Li₃Be¹²⁺ as a rectangle: a lower bound from the local energy of a combination of Slater functions

An electron moves around these fixed nuclei, with positions (x, y, z) in bohr:
  1: charge 4 at (0.261, 0.186, 0)
  2: charge 3 at (0.261, −0.314, 0)
  3: charge 3 at (−0.439, 0.186, 0)
  4: charge 3 at (−0.439, −0.314, 0)
E is the ground-state energy. In atomic units, without the constant repulsion between the nuclei, H = −∇²/2 + V, where V is the sum over the nuclei of −(charge)/(distance from the nucleus). Write Δ for ∇².
A variational calculation with many Gaussians gives E ≈ −23.47 (computed). The task is to prove a lower bound without a basis set.

Terms that are alike share a coefficient, and are written as sums:
  Σ is over all the nuclei
  Σ_A is over nucleus 1
  Σ_B is over nucleus 2
  Σ_D is over nucleus 4
  Σ_K is over the pair (1, 2), 0.50 apart
  Σ_L is over the pair (3, 4), 0.50 apart
  Σ_M is over the pair (1, 3), 0.70 apart
  Σ_N is over the pair (2, 4), 0.70 apart
  Σ_O is over the pair (1, 4), 0.86 apart
Inside a sum, a is the electron's distance from the first nucleus and b from the second. So |∇a| = 1 and Δa = 2/a, and c = ∇a·∇b is the cosine of the angle between the directions to the two nuclei. Also r² = x² + y² + z².

For a positive function P, which may have cusps but no kink across a surface, the local energy of φ = P is
  W = Hφ/φ = V − ΔP/(2P).
For any state ψ, integration by parts gives ⟨ψ|H − W|ψ⟩ = ∫|∇ψ − ψ∇φ/φ|²/2 ≥ 0, so E ≥ inf W (Barta's inequality). If P is a linear combination of fixed functions, W ≥ a given bound is one linear constraint on the coefficients for each point, so the best bound comes from linear programs, and needs no integrals. Only a few constraints are active. Adding a multiple of f to P changes W at the rate ((V − W)f − Δf/2)/P. The sum of these rates, weighted by the active constraints' Lagrange multipliers, is the rate at which the best bound starts to change, so it gives the coefficient's sign. The exception is an f that outgrows P far away, as a negative coefficient would then make P negative. Limits are for ε → 0⁺. Where W diverges, the constraint is that its leading coefficient is not negative, and the rates are those of that coefficient. The rates use the printed coefficients. Multipliers and optimized values are only computed. The multipliers add up to 1, apart from those where W diverges, and negligible ones are left out. “Proved” means that P > 0 and W ≥ the bound were verified for all configurations by interval arithmetic on boxes, with 1/r as a coordinate far away, and with each pole bounded through its coefficient. Proved bounds are rounded down, and the gaps and their percentages come from the bounds and E as printed.

Far away, W tends to −k²/2 if P falls off as exp(−kr), so the bound can only approach E if k ≤ √(−2E) ≈ 6.85. Start with equal orbitals on all the nuclei, P = Σ(exp(−6.2a)). At a nucleus, W has a pole with coefficient 6.2/P minus the charge. For one nucleus of each kind:
  nucleus 1: P ≈ 1.063, coefficient 1.833
  nucleus 2: P ≈ 1.063, coefficient 2.833
  nucleus 3: P ≈ 1.063, coefficient 2.833
  nucleus 4: P ≈ 1.063, coefficient 2.833
No pole is negative, and E ≥ −35.2 is proved, which leaves a gap of 12 to the computed E. W is lowest at (−0.06, −0.04, 0), 0.39 from nucleus 1, which is constraint (1).

Each new term comes from a scan of simple ones, with exponents and constants sized from the variational calculation. Every candidate in turn is added, with all the coefficients roughly optimized, and is set aside if that fails or makes them very large. One of the rest is picked by how close its bound comes to the computed E, with a penalty for a long formula. The other candidates shown are sampled afterwards, favouring those that gain, but leaving out any that beat it or nearly tie. Pairs of the candidates shown are tried too, though some may be skipped. A pair is kept only if it looks clearly better than those tried that include the term picked and have no tiny coefficient. These tries are reported only when they are adopted.

Round 1. About 200 candidates are tried for a term βf, including these:
  f = Σ_L((a − b)² exp(−3.1a − 3.1b)), Δf = Σ_L((4(a − b)/a − 6.2(a − b)²/a − 4(a − b)/b − 6.2(a − b)²/b + 4(1 − c) + 19.22(1 + c)(a − b)²) exp(−3.1a − 3.1b)).
  f = Σ_O(exp(−3.1a − 3.1b)), Δf = Σ_O((−6.2/a − 6.2/b + 19.22(1 + c)) exp(−3.1a − 3.1b)).
  f = Σ_L((a − b) exp(−6.2a)), Δf = Σ_L((2/a − 12.4(a − b)/a − 2/b + 12.4(c − 1) + 38.44(a − b)) exp(−6.2a)).
  f = Σ_K(ab exp(−3.1a − 3.1b)), Δf = Σ_K((2a/b + 2b/a − 6.2a(2 + c) − 6.2b(2 + c) + 2c + 19.22ab(1 + c)) exp(−3.1a − 3.1b)). It outgrows P far away, so β ≥ 0.
  f = Σ_O((a − b) exp(−6.2a)), Δf = Σ_O((2/a − 12.4(a − b)/a − 2/b + 12.4(c − 1) + 38.44(a − b)) exp(−6.2a)).
  f = Σ_O((a + b) exp(−3.1a − 3.1b)), Δf = Σ_O((2/a − 6.2(a + b)/a + 2/b − 6.2(a + b)/b − 12.4(1 + c) + 19.22(1 + c)(a + b)) exp(−3.1a − 3.1b)). It outgrows P far away, so β ≥ 0.
  f = Σ_A(exp(−6.2a)), Δf = Σ_A((38.44 − 12.4/a) exp(−6.2a)).
With all the coefficients optimized again:
  f | rate at (1) | best β | bound
  Σ_L((a − b)² exp(−3.1a − 3.1b)) | −0.26 | −13 | −33.1
  Σ_O(exp(−3.1a − 3.1b)) | 4.7 | 12 | −29.2
  Σ_L((a − b) exp(−6.2a)) | 0.84 | 1.2 | −34.3
  Σ_K(ab exp(−3.1a − 3.1b)) | 0.63 | 9.1 | −31.5
  Σ_O((a − b) exp(−6.2a)) | 3.7 | 0.67 | −33.1
  Σ_O((a + b) exp(−3.1a − 3.1b)) | 2.9 | 13 | −29.0
  Σ_A(exp(−6.2a)) | 0.37 | no gain (meaning under about 1% of what is left to gain)
Keep Σ_O((a + b) exp(−3.1a − 3.1b)), so that P = Σ(exp(−6.2a)) + β Σ_O((a + b) exp(−3.1a − 3.1b)).
With β = 14, E ≥ −29.1 is proved, which leaves a gap of 5.6.
At the optimum, the active constraint is:
  (1) (0.24, −0.12, 0), 0.20 from nucleus 2: multiplier 1

Round 2. About 200 candidates are tried for a term γf, including these:
  f = Σ_M(b² exp(−6.2a)), Δf = Σ_M((6 − 12.4b²/a + 38.44b² − 24.8bc) exp(−6.2a)). It outgrows P far away, so γ ≥ 0.
  f = Σ_K(a exp(−6.2b)), Δf = Σ_K((2/a − 12.4a/b + 38.44a − 12.4c) exp(−6.2b)).
  f = Σ_B(a exp(−6.2a)), Δf = Σ_B((2/a − 24.8 + 38.44a) exp(−6.2a)).
  f = Σ_K(ab exp(−10a − 10b)), Δf = Σ_K((2a/b + 2b/a − 20a(2 + c) − 20b(2 + c) + 2c + 200ab(1 + c)) exp(−10a − 10b)).
With all the coefficients optimized again:
  f | rate at (1) | best γ | bound
  Σ_M(b² exp(−6.2a)) | −0.48 | no gain
  Σ_K(a exp(−6.2b)) | −2.2 | −0.74 | −27.4
  Σ_B(a exp(−6.2a)) | 0.56 | 1.1 | −28.5
  Σ_K(ab exp(−10a − 10b)) | 0.020 | 120 | −27.3
Keep Σ_K(ab exp(−10a − 10b)), so that P = Σ(exp(−6.2a)) + β Σ_O((a + b) exp(−3.1a − 3.1b)) + γ Σ_K(ab exp(−10a − 10b)).
With γ = 200 and β = 9, E ≥ −27.4 is proved, which leaves a gap of 3.9.

Round 3. So far k = 6.2. Try other values in P = Σ(exp(−ka)) + β Σ_O((a + b) exp(−0.5ka − 0.5kb)) + γ Σ_K(ab exp(−10a − 10b)), optimizing the coefficients for each:
  k = 4.9: −30.21
  k = 5.4: −29.03
  k = 5.9: −27.67
  k = 6.2: −27.32
  k = 6.4: −27.29
  k = 6.8: −27.39
Keep k = 6.4, so that P = Σ(exp(−6.4a)) + β Σ_O((a + b) exp(−3.2a − 3.2b)) + γ Σ_K(ab exp(−10a − 10b)).
With γ = 100 and β = 12, E ≥ −27.4 is proved, which leaves a gap of 3.9.
At the optimum, the active constraints are:
  (1) (−0.37, 0.01, 0), 0.19 from nucleus 3: multiplier 0.99
  (2) (0.12, −0.17, 0), 0.20 from nucleus 2: multiplier 0.01

Round 4. About 200 candidates are tried for a term δf, including these:
  f = Σ_N((b² − a²) exp(−10b)), Δf = Σ_N((20a²/b − 60b − 100a² + 40ac + 100b²) exp(−10b)).
  f = Σ_D(exp(−6.4a)), Δf = Σ_D((40.96 − 12.8/a) exp(−6.4a)).
  f = Σ_O((b² − a²) exp(−10b)), Δf = Σ_O((20a²/b − 60b − 100a² + 40ac + 100b²) exp(−10b)).
  f = Σ_M(a exp(−6.4b)), Δf = Σ_M((2/a − 12.8a/b + 40.96a − 12.8c) exp(−6.4b)).
  f = Σ_K(exp(−6.4a)/(1 + b)), Δf = Σ_K((−12.8/(a(1 + b)) + 40.96/(1 + b) − 2/(b(1 + b)²) + 12.8c/(1 + b)² + 2/(1 + b)³) exp(−6.4a)).
With all the coefficients optimized again:
  f | rates at (1), (2) | weighted sum | best δ | bound
  Σ_N((b² − a²) exp(−10b)) | 0.53, 0.0056 | 0.52 | 0.77 | −26.9
  Σ_D(exp(−6.4a)) | −1.2, −0.44 | −1.2 | −0.75 | −26.6
  Σ_O((b² − a²) exp(−10b)) | 0.83, 0.028 | 0.82 | 0.51 | −27.0
  Σ_M(a exp(−6.4b)) | 0.43, −0.13 | 0.42 | no gain
  Σ_K(exp(−6.4a)/(1 + b)) | −0.20, −0.44 | −0.20 | −0.22 | −27.3
Keep Σ_D(exp(−6.4a)), so that P = Σ(exp(−6.4a)) + β Σ_O((a + b) exp(−3.2a − 3.2b)) + γ Σ_K(ab exp(−10a − 10b)) + δ Σ_D(exp(−6.4a)).
With δ = −0.7, γ = 200 and β = 12, E ≥ −26.7 is proved, which leaves a gap of 3.2.

So far, P = Σ(exp(−6.4a)) + 12 Σ_O((a + b) exp(−3.2a − 3.2b)) + 200 Σ_K(ab exp(−10a − 10b)) − 0.7 Σ_D(exp(−6.4a))
gives E ≥ −26.7. The gap is 14% of the binding energy, −E.

The search went further. Those steps are left out, as each gained little or was not proved, but they did lead to a better bound. The best one proved is E ≥ −25.9, which leaves a gap of 2.4, and comes from
  P = Σ(exp(−6.4a)) + 12.6 Σ_O((a + b) exp(−3.2a − 3.2b)) + 70 Σ_K(ab exp(−10a − 10b)) − 0.75 Σ_D(exp(−6.4a)) − 14z² exp(−6.4√(0.3 + r²))/(0.3 + r²) + Σ_K((b² − a²) exp(−10b)).